Vibrational levels v = 0 to 6 of ²⁰⁵Tl³¹P

The ³Π state of ²⁰⁵Tl³¹P, not rotating and with electron spin ignored, is modelled in cm⁻¹ on the whole line by

H = −1.059 d²/dx² + V, V = 16020y² + 100y³ + 1500y⁴ + 600y⁵ + 800y⁶, y = 1 − e⁻ˣ < 1.

Here x = 1.3(r − 2.529) for a bond length r in Å, and the reduced mass 26.908 u gives the kinetic coefficient K = 1.059. V was fitted to CCSD(T)/def2-TZVPP energies from 2.29 to 2.94 Å (rms error 0.3 cm⁻¹ about its unrounded minimum) and made to keep a single well outside that range; the rounded numbers define H.

Enclose the eigenvalues E₀ < … < E₆. Could a single Morse curve have these 7 levels? All claims are about this model, not about experiment.

Bounds, including derived ones and any figure marked "at least", are rounded outwards (lower ones down, upper ones up). Unless stated otherwise, widths and differences come from the printed numbers.

A lower bound on E₆ from a trial function needs one on E₇ first. The Morse curve M = 16200(y + 0.0003)² − 6 lies under V, since V − M ≈ 5.999 − 9.72y − 180y² + 100y³ + 1500y⁴ + 600y⁵ + 800y⁶ is never negative for y ≤ 1 (Sturm's theorem). Its levels, 262.0389(v + ½) − 1.059(v + ½)² − 6, are lower bounds by the min–max principle: E₀ ≥ 124.7, E₁ ≥ 384.6, E₂ ≥ 642.4, E₃ ≥ 898.1, E₄ ≥ 1151.7, E₅ ≥ 1403.1, E₆ ≥ 1652.5 and E₇ ≥ 1899.7.

As trial functions take φ_v = exp(−(123.13 − v)x − 123.6e⁻ˣ) L_v^(246.26 − 2v)(247.2e⁻ˣ), with L a Laguerre polynomial. They are the eigenfunctions of a Morse curve close to 16178(y + 0.000243)², and their mean energies ε and variances σ² are rational. Kato's inequalities, ε − σ²/(β − ε) ≤ E_v ≤ ε + σ²/(ε − α) for E_(v−1) ≤ α < ε < β ≤ E_(v+1), pass each level's best bound so far to its neighbour. Going down, the first step is 1655.57561 − 6.7012/(1899.7 − 1655.57561) for E₆. Going up from E₀ ≤ 130.0638, the first step is 388.76844 + 1.498/258.70464 for E₁.

v | ε | σ² | lower | upper
0 | 130.06374 | 0.6859 | 130.0610 | 130.0638
1 | 388.76844 | 1.498 | 388.7626 | 388.7743
2 | 645.68160 | 2.252 | 645.6727 | 645.6904
3 | 900.81124 | 2.516 | 900.8013 | 900.8212
4 | 1154.16515 | 2.558 | 1154.1549 | 1154.1753
5 | 1405.75086 | 3.3708 | 1405.7373 | 1405.7643
6 | 1655.57561 | 6.7012 | 1655.5481 | 1655.6025

Lehmann's method uses all functions at once: if (H − λ)(H − 1899.7) is negative on a j-dimensional space, at least j levels lie between λ and 1899.7, and as at most 7 lie below that, E_(7−j) > λ. Take exp(−(117.13 + k)x − 123.6e⁻ˣ) for k = 0, …, N − 1, which span φ₀ to φ₆ at N = 7. With Ritz values from above, the widths for some of the levels, in parts per million of the fundamental (258.7 cm⁻¹), are as follows. The first row is the table above, and the others are taken before rounding. Only the first row's time includes optimizing the exponents.

functions | E₀ | E₁ | E₃ | E₄ | E₅ | E₆ | time
one each | 11 | 45 | 77 | 79 | 100 | 210 | 800 ms
N = 7 | <0.001 | 0.0064 | 0.77 | 7.8 | 19 | 91 | 9 ms
N = 11 | <0.001 | <0.001 | <0.001 | <0.001 | 0.0011 | 4.3 | 10 ms
N = 15 | <0.001 | <0.001 | <0.001 | <0.001 | <0.001 | <0.001 | 20 ms

For v = 3 and 4, ε is provably below E_v (by up to 0.00031), so the mean alone would have been a false upper bound. The best of these enclosures for ²⁰⁵Tl³¹P, rounded outwards, are:

v | E_v | E_v − 2E_(v−1) + E_(v−2)
0 | [130.06199, 130.06200] | –
1 | [388.76631, 388.76632] | –
2 | [645.68055, 645.68056] | [−1.79010, −1.79006]
3 | [900.81148, 900.81149] | [−1.78333, −1.78329]
4 | [1154.16546, 1154.16547] | [−1.77697, −1.77693]
5 | [1405.74852, 1405.74853] | [−1.77094, −1.77090]
6 | [1655.56632, 1655.56633] | [−1.76528, −1.76524]

A Morse spectrum has equal second differences, so these levels are not one. Extrapolating it from the lowest three gives 15E₂ − 24E₁ + 10E₀ for v = 6. That lies in [1655.43647, 1655.43696], and is too low by at least 0.12 cm⁻¹.

Gaps and ratios use the printed bounds unless stated. Intermediate decimals and uncertified values are each rounded from full precision.